Ground-state positivity for five Pauli strings on three qubits

Each site has a spin ½ with Pauli matrices X, Y, Z, and a string is a product of these. Without a trial state, bound ⟨O⟩ from below in every ground state, for
  (a) H = X₁ − 2X₂ − 2X₂Z₃ + Z₁X₂X₃ + 2X₁Z₂Z₃
    O = −Z₁X₂X₃
  (b) H = −X₁ + X₂ + X₂Z₃ − Z₁X₂X₃ − X₁Z₂Z₃
    O = Z₁X₂X₃
  (c) H = X₁ − X₂ + X₂Z₃ + Z₁X₂X₃ + X₁Z₂Z₃
    O = −X₂Z₃

Lower bounds are rounded down. Percentages come from the rounded numbers as printed.

(a) No operator A can lower a ground state's energy E₀, so ⟨A†[H, A]⟩ = ⟨A†(H − E₀)A⟩ ≥ 0. Write Re for the Hermitian part. A commutator with H has mean 0 in any eigenstate. Take
  A₁ = 2Z₁Z₂X₃ + 7Z₂ − 8Z₂Z₃ + 2X₁X₂Z₃
    [H, A₁] = −4iY₁Z₂X₃ − 6iZ₁Y₂X₃ − 4iY₂Z₃
    Re(A₁†[H, A₁]) = −8X₁ − 32Y₁Y₃ + 8Z₁Y₂Y₃ + 20X₂ − 42Z₁X₂X₃ + 12Y₁Z₂Y₃ − 28X₂Z₃ + 8X₁Z₂
  A₂ = 4Z₂ − 3iY₂
    [H, A₂] = 16iY₂ − 12Z₂ + 16iY₂Z₃ − 12Z₂Z₃ − 8iZ₁Y₂X₃ + 6Z₁Z₂X₃ − 12X₁X₂Z₃
    Re(A₂†[H, A₂]) = −96 + 100X₂ + 100X₂Z₃ − 96Z₃ − 50Z₁X₂X₃ + 48Z₁X₃ − 36X₁Z₂Z₃
  A₃ = 4Y₃ − 2iZ₁X₂Z₃ + 3X₂Y₃ − 8iX₂X₃ − iX₁Z₂X₃
    [H, A₃] = −4Y₁X₂Z₃ + 6iZ₁Z₃ − 32Y₃ + 12iX₃ + 4X₁Y₂X₃ + 16iX₂X₃ + 8iZ₁X₂Z₃ − 16iX₁Z₂X₃
    Re(A₃†[H, A₃]) = −256 − 8X₁ − 200X₂ − 48Z₁X₃ + 96Z₃ + 356X₂Z₃ − 114Z₁X₂X₃ − 20X₁Z₂Z₃ − 32Y₁Y₃ + 4Z₁Y₂Y₃ + 14Y₁Z₂Y₃ − 44X₁Z₂
  i[H, Y₁X₂X₃]/2 = −Z₁X₂X₃ + 2Y₁Y₃ + X₁ + 2Z₁Y₂Y₃, whose mean is 0
  i[H, Z₁Y₃]/2 = Y₁Y₃ − 2Z₁X₂X₃ − X₂Z₃, whose mean is 0
  i[H, Y₁Y₂Y₃]/2 = −Z₁Y₂Y₃ + 2Y₁Z₂Y₃ − X₁Z₂Z₃ + 2Z₁X₂X₃, whose mean is 0
Let W = 5Re(A₁†[H, A₁]) + Re(A₂†[H, A₂]) + Re(A₃†[H, A₃]) − 40(i[H, Y₁X₂X₃]/2) + 276(i[H, Z₁Y₃]/2) − 37(i[H, Y₁Y₂Y₃]/2), and compare it with O term by term:
operator | coefficient in W | in 960·O
Z₁X₂X₃ | 5·(−42) − 50 − 114 − 40·(−1) + 276·(−2) − 37·2 = −960 | −960
X₁ | 5·(−8) − 8 − 40 = −88 | 0
Y₁Y₃ | 5·(−32) − 32 − 40·2 + 276 = 4 | 0
Z₁Y₂Y₃ | 5·8 + 4 − 40·2 − 37·(−1) = 1 | 0
X₂ | 5·20 + 100 − 200 = 0 | 0
Y₁Z₂Y₃ | 5·12 + 14 − 37·2 = 0 | 0
X₂Z₃ | 5·(−28) + 100 + 356 + 276·(−1) = 40 | 0
X₁Z₂ | 5·8 − 44 = −4 | 0
Z₃ | −96 + 96 = 0 | 0
Z₁X₃ | 48 − 48 = 0 | 0
X₁Z₂Z₃ | −36 − 20 − 37·(−1) = −19 | 0
1 | −96 − 256 = −352 | 0
So 960·O = W + 352 + 88X₁ − 4Y₁Y₃ − Z₁Y₂Y₃ − 40X₂Z₃ + 4X₁Z₂ + 19X₁Z₂Z₃. As ⟨W⟩ ≥ 0 and no string's mean exceeds 1 in size, ⟨O⟩ ≥ (352 − 88 − 4 − 1 − 40 − 4 − 19)/960 = 49/240 ≥ 0.2041.

Numerically (uncertified) the mean is 0.282, of which the bound proves 72%.

(b) Squares have nonnegative means in any state. Take
  A₁ = 3Y₃ + iZ₁X₂Z₃ − 3X₁Y₃
    [H, A₁] = −2Y₁X₂Z₃ − 2Y₃ − 6iX₂X₃ + 6iX₁X₂X₃ − 6iZ₁X₂Z₃ + 6iX₁Z₂X₃ − 6iZ₂X₃
    Re(A₁†[H, A₁]) = −12 + 8X₁ − 36X₂Z₃ + 36X₁X₂Z₃ + 14Z₁X₂X₃ + 36X₁Z₂Z₃ − 36Z₂Z₃ − 6Y₁Y₃ − 6Z₁Y₂Y₃
  A₂ = 8Z₃ − 3iZ₁X₂Y₃
    [H, A₂] = 6Y₁X₂Y₃ − 6Z₁X₃ + 16iZ₁X₂Y₃ − 6Z₃ + 6Y₁Y₂X₃
    Re(A₂†[H, A₂]) = −96 + 18X₁ − 18X₂Z₃ + 146Z₁X₂X₃ + 18X₁Z₂Z₃
  A₃ = 9Y₁ − 4iX₁X₂X₃ + 3iZ₁ + 4Y₁X₂Z₃ + 4iZ₁Z₂Z₃
    A₃†A₃ = 138 − 72Z₁X₂X₃ − 54X₁ + 72X₂Z₃ − 72X₁Z₂Z₃ − 24X₁X₂Z₃ + 24Z₂Z₃
  i[H, Y₁X₂X₃]/2 = Z₁X₂X₃ − Y₁Y₃ − X₁ − Z₁Y₂Y₃, whose mean is 0
Let W = 2Re(A₁†[H, A₁]) + 8Re(A₂†[H, A₂]) + 3A₃†A₃ − 12(i[H, Y₁X₂X₃]/2):
operator | in W | in 968·O
Z₁X₂X₃ | 2·14 + 8·146 + 3·(−72) − 12 = 968 | 968
X₁ | 2·8 + 8·18 + 3·(−54) − 12·(−1) = 10 | 0
X₂Z₃ | 2·(−36) + 8·(−18) + 3·72 = 0 | 0
X₁X₂Z₃ | 2·36 + 3·(−24) = 0 | 0
X₁Z₂Z₃ | 2·36 + 8·18 + 3·(−72) = 0 | 0
Z₂Z₃ | 2·(−36) + 3·24 = 0 | 0
Y₁Y₃ | 2·(−6) − 12·(−1) = 0 | 0
Z₁Y₂Y₃ | 2·(−6) − 12·(−1) = 0 | 0
1 | 2·(−12) + 8·(−96) + 3·138 = −378 | 0
So 968·O = W + 378 − 10X₁. Thus ⟨O⟩ ≥ (378 − 10)/968 = 46/121 ≥ 0.3801.

Numerically the mean is 0.408, of which the bound proves 93%.

(c) Take
  A₁ = 4Y₃ + 9iX₂X₃ + iZ₁X₂Z₃ − iX₁Z₂X₃
    [H, A₁] = 2Y₁X₂Z₃ + 2X₁Y₂X₃ − 8iX₂X₃ − 14Y₃ + 8iZ₁X₂Z₃ − 8iX₁Z₂X₃
    Re(A₁†[H, A₁]) = −112 − 2X₁ + 2X₂ − 158X₂Z₃ − 18Z₁X₂X₃ − 18X₁Z₂Z₃ − 18Y₁Y₃ + 18X₁Z₂ − 2Z₁Y₂Y₃ − 2Y₁Z₂Y₃
  i[H, Z₁Y₃]/2 = Y₁Y₃ + Z₁X₂X₃ − X₂Z₃, whose mean is 0
  i[H, X₁Y₂]/2 = X₁Z₂ − X₁Z₂Z₃ + X₂Z₃, whose mean is 0
Let W = Re(A₁†[H, A₁]) + 18(i[H, Z₁Y₃]/2) − 18(i[H, X₁Y₂]/2):
operator | in W | in 194·O
X₂Z₃ | −158 + 18·(−1) − 18 = −194 | −194
X₁ | −2 | 0
X₂ | 2 | 0
Z₁X₂X₃ | −18 + 18 = 0 | 0
X₁Z₂Z₃ | −18 − 18·(−1) = 0 | 0
Y₁Y₃ | −18 + 18 = 0 | 0
X₁Z₂ | 18 − 18 = 0 | 0
Z₁Y₂Y₃ | −2 | 0
Y₁Z₂Y₃ | −2 | 0
1 | −112 | 0
So 194·O = W + 112 + 2X₁ − 2X₂ + 2Z₁Y₂Y₃ + 2Y₁Z₂Y₃. Thus ⟨O⟩ ≥ (112 − 2 − 2 − 2 − 2)/194 = 52/97 ≥ 0.5360.

Numerically the mean is 0.816, of which the bound proves 66%.